Stark shift of 2-fluorotoluene at 8 kV/cm

Treat 2-fluorotoluene (SMILES Cc1ccccc1F) as a rigid rotor with principal axes a, b and c, ignoring nuclear spin. Its calculated dipole (B3LYP/def2-SVPD) is 0.85 D along the a axis and 0.95 D along the b axis. With no angular momentum about the field, a state is a function of the field's direction n = (x, y, z) in the frame (a, b, c). In GHz, with its rounded rotational constants, a coupling of 0.5034 per D·kV/cm and L = −i n×∇ on the unit sphere,

H = 3.24 L_x² + 2.17 L_y² + 1.31 L_z² − 3.42x − 3.83y.

Bound its lowest eigenvalue E, and how well 8 kV/cm orients the dipole. All claims are about this model, not about experiment.

Bounds, including derived ones and any figure marked "at least", are rounded outwards (lower ones down, upper ones up), and the field term's minimum is rounded down. Gaps and percentages come from the printed bounds.

The field term alone gives E ≥ −5.13472. To use the kinetic energy, take Barta's bound E ≥ min Hψ/ψ with ψ = exp(k·n). The linear part of this local energy is (3.48k_x − 3.42)x + (4.55k_y − 3.83)y, when k_z = 0, and the rest is −3.24(n×k)_x² − 2.17(n×k)_y² − 1.31(n×k)_z². Cancelling the linear part, with k ≈ (0.983, 0.842, 0), proves E ≥ −4.40. The better choice k = (0.57, 0.53, 0) has

Hψ/ψ ≈ −1.4364x − 1.4185y − 0.368x² + 0.7915xy − 0.4256y² − 1.6151z².

Add 1.616(x² + y² + z² − 1), which is zero, and complete the squares:

1.248(x + 0.3171y − 0.5755)² + 1.065(y − 0.4522)² + 0.000851z² − 2.247.

Done in exact fractions, this gives E ≥ −2.248.

From above, k = (0.75, 0.68, 0) has |⟨n⟩| = coth 2|k| − 1/(2|k|) = 0.541592, with |k| = 1.01237, and energy (0.541592/1.01237)(1.74·0.75² + 2.275·0.68² − 3.42·0.75 − 3.83·0.68). Hence E ≤ −1.679.

For a convergent ladder, keep the spherical harmonics up to J, and within the rest replace the field term by its minimum, about −5.13472. That lowers H and leaves only shell J + 1 coupled; higher shells lie above 1.31(J + 2)(J + 3) − 5.13472. At J = 0 the coupled levels solve E = −3.42²/[3(−1.655 − E)] − 3.83²/[3(−0.585 − E)], the rest of shell 1 lies at 0.275, and the bound is the least of all these.

J | lower | Ritz (upper) | gap/|E| | time
0 | −3.7 | 0 | 218% | 4 ms
1 | −1.79 | −1.57 | 13% | 4 ms
2 | −1.6975 | −1.6937 | 0.22% | 5 ms
3 | −1.696663 | −1.696635 | 0.0017% | 7 ms
4 | −1.6966582 | −1.6966580 | 1.2×10⁻⁵% | 5 ms

So the exponentials miss E by 32% from below and 1.0% from above, and the ladder passes them at J = 1 and J = 2. Second-order perturbation theory, −(3.42²/3.48 + 3.83²/4.55)/3 = −2.195, is too low by at least 0.49. Harmonic libration about the field, with quanta 3.668 and 5.329, gives half their sum less 5.13472, or −0.636, too high by at least 1.0. Taken alone, the dipole along a gives [−0.94156, −0.94155] and the dipole along b gives [−0.93978, −0.93977]; their sum is too low by at least 0.18.

E is concave in the field, and its slope against the relative field is −√(3.42² + 3.83²)⟨cos⟩, for the angle between dipole and field. At 7.92 and 8.08 kV/cm it is at least −1.6688 and −1.72465, against at most −1.69665 midway. So (−1.6688 + 1.69665)/0.01 ≤ √(3.42² + 3.83²)⟨cos⟩ ≤ (−1.69665 + 1.72465)/0.01, and for 2-fluorotoluene ⟨cos⟩ lies in [0.5423, 0.5454]. The last Ritz state has ⟨n⟩ = (0.404, 0.368, 0), uncertified, for a dipole along (0.666, 0.746, 0). The next eigenvalue of this H, 3.48 above E without a field, lies in [3.078214, 3.078218] by the last row's matrices, which is 4.77487 to 4.77488 above it.

Gaps and ratios use the printed bounds unless stated. Intermediate decimals and uncertified values are each rounded from full precision. The comparisons with E use the table's best bounds, which are tighter than the worked exponentials'.